A ring of 17 squares around 1/4 of a flux quantum

· A B C · ·
· D ○ E F ·
G H ○ ○ I J
K L M N O P
· · · Q · ·

A flux f = 1/4 threads the hole ○, and the lettered unit squares are field-free, with Neumann walls. Bound the lowest eigenvalue λ₁ of the continuum magnetic Laplacian.

Bounds, including those on the difference between two levels, are rounded outwards (lower ones down, upper ones up). Gaps and that difference come from the printed bounds.

For an upper bound, let ψ have constant modulus, and let its phase change only across the strips from the hole to the outside: B, D and M of length 1; CE, EF, GH, IJ and NQ of length 2. They cross at right angles in E, and add like resistors, to Σ1/length = 11/2, so λ₁ ≤ (π/2)²/(17×11/2) ≤ 0.0264.

From below, split ψ into its means on the squares and a remainder, which costs at least π². That gives 1/λ₁ ≤ 1/a + 1/π², where a is the lowest level of the squares' graph Laplacian, with the phase π/2 on LM. Less 0.0124, that matrix has these Gaussian pivots:

square | neighbours | diagonal | pivot
A | B D | 1.9876 | 1.988
B | A C | 1.9876 | 1.484
C | B E | 1.9876 | 1.314
D | A H | 1.9876 | 1.227
E | C F | 1.9876 | 1.172
F | E I | 1.9876 | 1.135
G | H K | 1.9876 | 1.988
H | D G L | 2.9876 | 1.603
I | F J O | 2.9876 | 2.091
J | I P | 1.9876 | 1.509
K | G L | 1.9876 | 1.325
L | H K M | 2.9876 | 1.049
M | L N | 1.9876 | 1.034
N | M O Q | 2.9876 | 2.021
O | I N P | 2.9876 | 1.842
P | J O | 1.9876 | 0.364
Q | N | 0.9876 | 0.0012

All 17 are positive, so a > 0.0124 and λ₁ ≥ 0.0123. On Crouzeix–Raviart triangles of diameter h:

h | edges | Liu's bound | linear Ritz | gap/Ritz | time
1 | 117 | 0.0142 | 0.0188 | 24% | 20 ms
1/2 | 438 | 0.0153 | 0.0172 | 11% | 30 ms
1/4 | 1692 | 0.01581 | 0.01655 | 4.5% | 70 ms
1/8 | 6648 | 0.01602 | 0.01632 | 1.8% | 0.3 s

Given Liu's bound on a higher level, Lehmann–Goerisch with quartic elements encloses two.

f | graph bound | given | λ₁ | λ₂ | strips' bound
1/12 | 0.00139 | λ₃ ≥ 0.306 | 0.001810 to 0.001811 | 0.1937 to 0.1938 | π²/3366 ≤ 0.00294
1/6 | 0.00557 | λ₃ ≥ 0.335 | 0.007222 to 0.007223 | 0.1684 to 0.1685 | 2π²/1683 ≤ 0.0118
1/4 | 0.0123 | λ₃ ≥ 0.368 | 0.01616 to 0.01617 | 0.1405 to 0.1406 | π²/374 ≤ 0.0264
1/3 | 0.0217 | λ₃ ≥ 0.399 | 0.02845 to 0.02847 | 0.1136 to 0.1137 | 8π²/1683 ≤ 0.0470
5/12 | 0.0329 | λ₃ ≥ 0.424 | 0.04352 to 0.04353 | 0.08957 to 0.08958 | 25π²/3366 ≤ 0.0734
1/2 | 0.0410 | λ₃ ≥ 0.433 | 0.05534 to 0.05535 | 0.07469 to 0.07470 | 2π²/187 ≤ 0.106

At f = 1/2 they avoid crossing by 0.0193 to 0.0194, and the lower quartic state has these probabilities, in percent and uncertified:

   ·  0.3  0.2  1.5    ·    ·
   ·  1.7    ○  3.2  5.5    ·
 5.2  4.5    ○    ○  8.1  9.2
 6.1  6.5  8.3  9.7  9.7  9.9
   ·    ·    · 10.4    ·    ·